The order of the low levels of He₃⁴⁺ beside a charge −1 (60° rhombus, R = 1.25 bohr)

Two electrons move in the continuum around fixed point charges: He(1), He(2), He(3) and X go round a rhombus of side R, whose angle at He(1) is 60°, where R = 1.25. In atomic units Ĥ = h₁ + h₂ + 1/r₁₂, with h = −∇²/2 − 2/r_He(1) − 2/r_He(2) − 2/r_He(3) + 1/r_X. Energies omit the Coulomb energy among the centres, −3·2/1.25 + 2·4/1.25 + 4/2.165 ≈ 3.448. The point group is C2v, with He(1) at (0, 1.08, −0.09), He(2) at (0, 0, 0.54), He(3) at (0, −1.08, −0.09) and X at (0, 0, −0.71). Levels are numbered 1¹A₁, 2¹A₁, … in each sector. How much of their order can be proved?

Bounds are rounded outwards (lower ones down, upper ones up). Gaps come from the printed numbers.

The states of h below −0.58 are counted by the eigenvalues above 1 of its Birman–Schwinger kernel. Expanding that in 2024 Sturmians, with a bound on the rest, shows that eigenvalue number 31 is at most 0.981, so there are only 30: 13×a₁ + 7×b₂ + 7×b₁ + 3×a₂. Gaussian orbitals |i⟩ approximate those, and 3×b₂ + 4×a₁ + a₂ + 2×b₁ more allow for correlation. Bounds on their residuals prove h ≥ Σ eᵢ|i⟩⟨i| − 0.58(1 − P), where P projects on all 40. These are the main ones used below, with their radius about the centre of |charge|, their mean inverse distance from each kind of centre (which shows where they sit) and their e:

orbital | √⟨r²⟩ | ⟨1/r_He(1)⟩ | ⟨1/r_He(2)⟩ | ⟨1/r_X⟩ | e
1a₁ | 0.972 | 0.97 | 1.80 | 0.82 | −4.584
1b₂ | 1.31 | 1.32 | 0.83 | 0.75 | −3.587
2a₁ | 1.36 | 1.11 | 1.26 | 0.72 | −2.893
1b₁ | 1.67 | 0.62 | 0.78 | 0.61 | −2.111
3a₁ | 2.1 | 0.55 | 0.77 | 0.55 | −1.885
4a₁ | 2.2 | 0.56 | 0.52 | 0.60 | −1.530
2b₂ | 2.3 | 0.59 | 0.59 | 0.48 | −1.517
1a₂ | 2.3 | 0.54 | 0.52 | 0.48 | −1.417
3b₂ | 2.8 | 0.50 | 0.46 | 0.43 | −1.357
5a₁ | 3.0 | 0.43 | 0.48 | 0.43 | −1.191

Without repulsion a configuration has its bare energy, the sum of its e. A state with an electron outside P is only known to lie above −4.584 − 0.58 = −5.164, a ceiling on every bound from these orbitals. Bazley's projection restores part of the repulsion: by Cauchy–Schwarz, 1/r₁₂ is at least the operator that is (Q r₁₂ Q)⁻¹ on a set Q of configurations and 0 elsewhere, so that replacement lowers every level. Here Q holds all 1600 products, and the true Ĥ in the same space gives upper bounds (49 s). Each gap is relative to the level's distance below the one-electron ion at −4.581.

level | leading configuration (uncertified) | its bare energy | lower | upper | gap
1¹A₁ | (1a₁)² 94% | −4.584 − 4.584 = −9.168 | −8.180 | −8.129 | 1.4%
1³B₂ | 1a₁ 1b₂ 99% | −4.584 − 3.587 = −8.171 | −7.555 | −7.541 | 0.47%
1¹B₂ | 1a₁ 1b₂ 96% | −4.584 − 3.587 = −8.171 | −7.243 | −7.192 | 2.0%
1³A₁ | 1a₁ 2a₁ 99% | −4.584 − 2.893 = −7.477 | −6.806 | −6.787 | 0.86%
2¹A₁ | 1a₁ 2a₁ 56% | −4.584 − 2.893 = −7.477 | −6.663 | −6.610 | 2.6%
3¹A₁ | (1b₂)² 54% | −3.587 − 3.587 = −7.174 | −6.231 | −6.147 | 5.4%
1³B₁ | 1a₁ 1b₁ 97% | −4.584 − 2.111 = −6.695 | −6.098 | −6.082 | 1.1%
1¹B₁ | 1a₁ 1b₁ 93% | −4.584 − 2.111 = −6.695 | −6.017 | −5.985 | 2.3%
2³A₁ | 1a₁ 3a₁ 95% | −4.584 − 1.885 = −6.469 | −5.934 | −5.921 | 0.97%
2³B₂ | 1b₂ 2a₁ 98% | −3.587 − 2.893 = −6.480 | −5.928 | −5.910 | 1.4%
4¹A₁ | 1a₁ 3a₁ 86% | −4.584 − 1.885 = −6.469 | −5.863 | −5.831 | 2.6%
2¹B₂ | 1a₁ 2b₂ 68% | −4.584 − 1.517 = −6.101 | −5.657 | −5.633 | 2.3%
3³A₁ | 1a₁ 4a₁ 93% | −4.584 − 1.530 = −6.114 | −5.654 | −5.639 | 1.4%
5¹A₁ | 1a₁ 4a₁ 87% | −4.584 − 1.530 = −6.114 | −5.631 | −5.604 | 2.6%
3³B₂ | 1a₁ 2b₂ 75% | −4.584 − 1.517 = −6.101 | −5.620 | −5.603 | 1.7%
1¹A₂ | 1a₁ 1a₂ 90% | −4.584 − 1.417 = −6.001 | −5.545 | −5.526 | 2.0%
1³A₂ | 1a₁ 1a₂ 94% | −4.584 − 1.417 = −6.001 | −5.544 | −5.525 | 2.0%
3¹B₂ | 1a₁ 3b₂ 79% | −4.584 − 1.357 = −5.941 | −5.542 | −5.506 | 3.9%
4³B₂ | 1a₁ 3b₂ 75% | −4.584 − 1.357 = −5.941 | −5.541 | −5.526 | 1.6%
4¹B₂ | 1b₂ 2a₁ 57% | −3.587 − 2.893 = −6.480 | −5.472 | −5.400 | 8.8%
4³A₁ | 1a₁ 5a₁ 81% | −4.584 − 1.191 = −5.775 | −5.409 | −5.393 | 2.0%

The same calculation puts every other level at −5.389 or above, so exactly 11·1 + 10·3 = 41 states lie lower, counting each level's spin and spatial degeneracy. The proved order is 1¹A₁ < 1³B₂ < 1¹B₂ < 1³A₁ < 2¹A₁ < 3¹A₁ < 1³B₁ < 1¹B₁ < {2³A₁, 2³B₂} < 4¹A₁ < {2¹B₂, 3³A₁} < {5¹A₁, 3³B₂} < {1¹A₂, 1³A₂, 3¹B₂, 4³B₂} < {4¹B₂, 4³A₁}, with overlapping enclosures in braces. Repulsion puts 4³B₂ below 4¹B₂, although 1a₁ 3b₂ starts 0.539 above 1b₂ 2a₁.

Separate Temple–Lehmann bounds with correlated Gaussians, listed only where they beat Bazley's and at least halve the gap, narrow 1¹A₁ to [−8.1338728, −8.1338118], 1³B₂ to [−7.5422689, −7.5422261], 1¹B₂ to [−7.1967700, −7.1966946] and 2³B₂ to [−5.9184, −5.9114]. That sharpens the order to 1¹A₁ < 1³B₂ < 1¹B₂ < 1³A₁ < 2¹A₁ < 3¹A₁ < 1³B₁ < 1¹B₁ < 2³A₁ < 2³B₂ < 4¹A₁ < {2¹B₂, 3³A₁} < {5¹A₁, 3³B₂} < {1¹A₂, 1³A₂, 3¹B₂, 4³B₂} < {4¹B₂, 4³A₁}.

Where one configuration makes up at least half of both a triplet and a singlet of the same symmetry, the best of these enclosures test Hund's rule. The means are those of the pure configuration in each spin:

configuration | levels | ⟨r₁₂⟩ | ⟨1/r₁₂⟩ | singlet − triplet | lower level
1a₁ 1b₂ | 1³B₂, 1¹B₂ | 1.77, 1.22 | 0.644, 1.07 | [0.3454561, 0.3455743] | triplet
1a₁ 2a₁ | 1³A₁, 2¹A₁ | 1.62, 1.37 | 0.703, 1.12 | [0.124, 0.196] | triplet
1a₁ 1b₁ | 1³B₁, 1¹B₁ | 1.83, 1.63 | 0.641, 0.791 | [0.065, 0.113] | triplet
1a₁ 3a₁ | 2³A₁, 4¹A₁ | 2.03, 1.92 | 0.583, 0.719 | [0.058, 0.103] | triplet
1b₂ 2a₁ | 2³B₂, 4¹B₂ | 2.09, 1.30 | 0.568, 1.11 | [0.4394, 0.5184] | triplet
1a₁ 4a₁ | 3³A₁, 5¹A₁ | 2.34, 2.32 | 0.498, 0.537 | [0.008, 0.050] | triplet
1a₁ 2b₂ | 3³B₂, 2¹B₂ | 2.17, 2.15 | 0.546, 0.597 | [−0.054, −0.013] | singlet
1a₁ 1a₂ | 1³A₂, 1¹A₂ | 2.31, 2.29 | 0.508, 0.540 | [−0.020, 0.018] | undecided
1a₁ 3b₂ | 4³B₂, 3¹B₂ | 2.83, 2.81 | 0.425, 0.479 | [−0.016, 0.035] | undecided